How low can the energy of PF₅ go?

60 nonrelativistic electrons move in the continuum among 6 fixed point nuclei: one of charge 15 and five of charge 9. All Coulomb terms are included. E is the infimum of the ground-state energy, in hartrees, over all positions of the nuclei at which balls around them don't overlap, of radius 1.4 bohr for P and 1 bohr for F. Bound it by hand.

Final and intermediate bounds are rounded outwards (lower ones down, upper ones up) unless marked ≈, with the constant K rounded down. Gaps come from the printed bounds.

1. The united atom. Drop every repulsion, and give a nucleus of charge Z the share Z/60 of the kinetic energy. The Hamiltonian becomes an average of bare atoms of charge 60, whose shells fill as 2, 8, 18, 32:
E ≥ −1800·(2 + 8/4 + 18/9 + 32/16) = −14400.

2. The nearest nucleus. The potential is linear in each nuclear charge, so at worst each is 0 or 15. By Baxter's inequality the whole potential energy is at least −Σ 31/dᵢ, where dᵢ is electron i's distance from the nearest nucleus. The kinetic energy at density ρ is at least K∫ρ^(5/3) (Lieb–Thirring), with K = 2.23 (Frank, Hundertmark, Jex and Nam), and Kρ^(5/3) − Wρ ≥ −cW₊^(5/2) with c = 0.4(0.6/K)^(3/2). Here c ≤ 0.0559. For W = 31/d − 31/0.3, ∫W₊^(5/2) ≤ 6·(5π²/4)·31^(5/2)·√0.3 ≤ 217000, so
E ≥ −0.0559·217000 − 60·31/0.3 ≥ −18331.

3. Neutral balls. By Lieb and Oxford, Σ 1/rᵢⱼ averages at least the Hartree energy D less 1.68∫ρ^(4/3). Since 1.68ρ^(4/3) ≤ 0.23ρ^(5/3) + 0.84²ρ/0.23, that costs 0.84²·60/0.23 ≤ 184.1 and leaves K = 2, with c ≤ 0.0658. Replace D by its tangent at a set of spherical clouds, each of which screens one nucleus to W = Z(1 − r/R)²/r within a radius R that fits in its ball. By Newton's theorem the clouds' mutual energy cancels the nuclear repulsion. Each cloud's own energy is 2Z²/(3R), and ∫W^(5/2) = (2048π/693)Z^(5/2)√R.
P, with R = 0.68: 2·15²/(3·0.68) + 0.0658·(2048π/693)·15^(5/2)·√0.68 ≤ 659.6
F, with R = 0.81: 2·9²/(3·0.81) + 0.0658·(2048π/693)·9^(5/2)·√0.81 ≤ 200.3
So E ≥ −659.6 − 5·200.3 − 184.1 ≥ −1846.

4. Separate atoms as the trial state. For this bound, take the fillings 1s² 2p⁶ 2s² 3d⁵ and 1s² 2p⁶ 2s¹, which needn't be the atom's own. Average over determinants and drop exchange. By Newton's theorem each pair repels by at most ⟨1/r⟩ of its later member, so each subshell sees a point charge Z* and can be hydrogenic. Within a nodeless one there is a further factor 1 − C(4n, 2n)/16ⁿ, at most 5/8 for 1s, 0.73 for 2p and 0.78 for 3d. Some combination of hydrogenic 1s and 2s is orthogonal to the 1s already chosen, and serves as 2s with energy at most −Z*²/8.
P 1s²: Z* = 15 − 5/16 = 14.6875, energy −2·14.6875²/2 ≤ −215.7
P 2p⁶: Z* = 15 − 2 − 2.5·0.73 = 11.175, energy −6·11.175²/8 ≤ −93.6
P 2s²: Z* = 15 − 8 − 0.5 = 6.5, energy −2·6.5²/8 ≤ −10.5
P 3d⁵: Z* = 15 − 10 − 2·0.78 = 3.44, energy −5·3.44²/18 ≤ −3.2
F 1s²: Z* = 9 − 5/16 = 8.6875, energy −2·8.6875²/2 ≤ −75.47
F 2p⁶: Z* = 9 − 2 − 2.5·0.73 = 5.175, energy −6·5.175²/8 ≤ −20.08
F 2s¹: Z* = 9 − 8 = 1, energy −1²/8 ≤ −0.12
Adding the atoms, E ≤ −323 − 5·95.67 ≤ −801.

Result: −1846 ≤ E ≤ −801. Relative to the trial state's total binding, 801, the gaps are 1698% (united atom), 2189% (Baxter and Lieb–Thirring) and 130% (neutral balls). Step 1 isn't extensive: for 2 copies of PF₅ the united atom gives −7200·(2 + 8/4 + 18/9 + 32/16 + 50/25 + 10/36) = −74000, below step 2's −36662.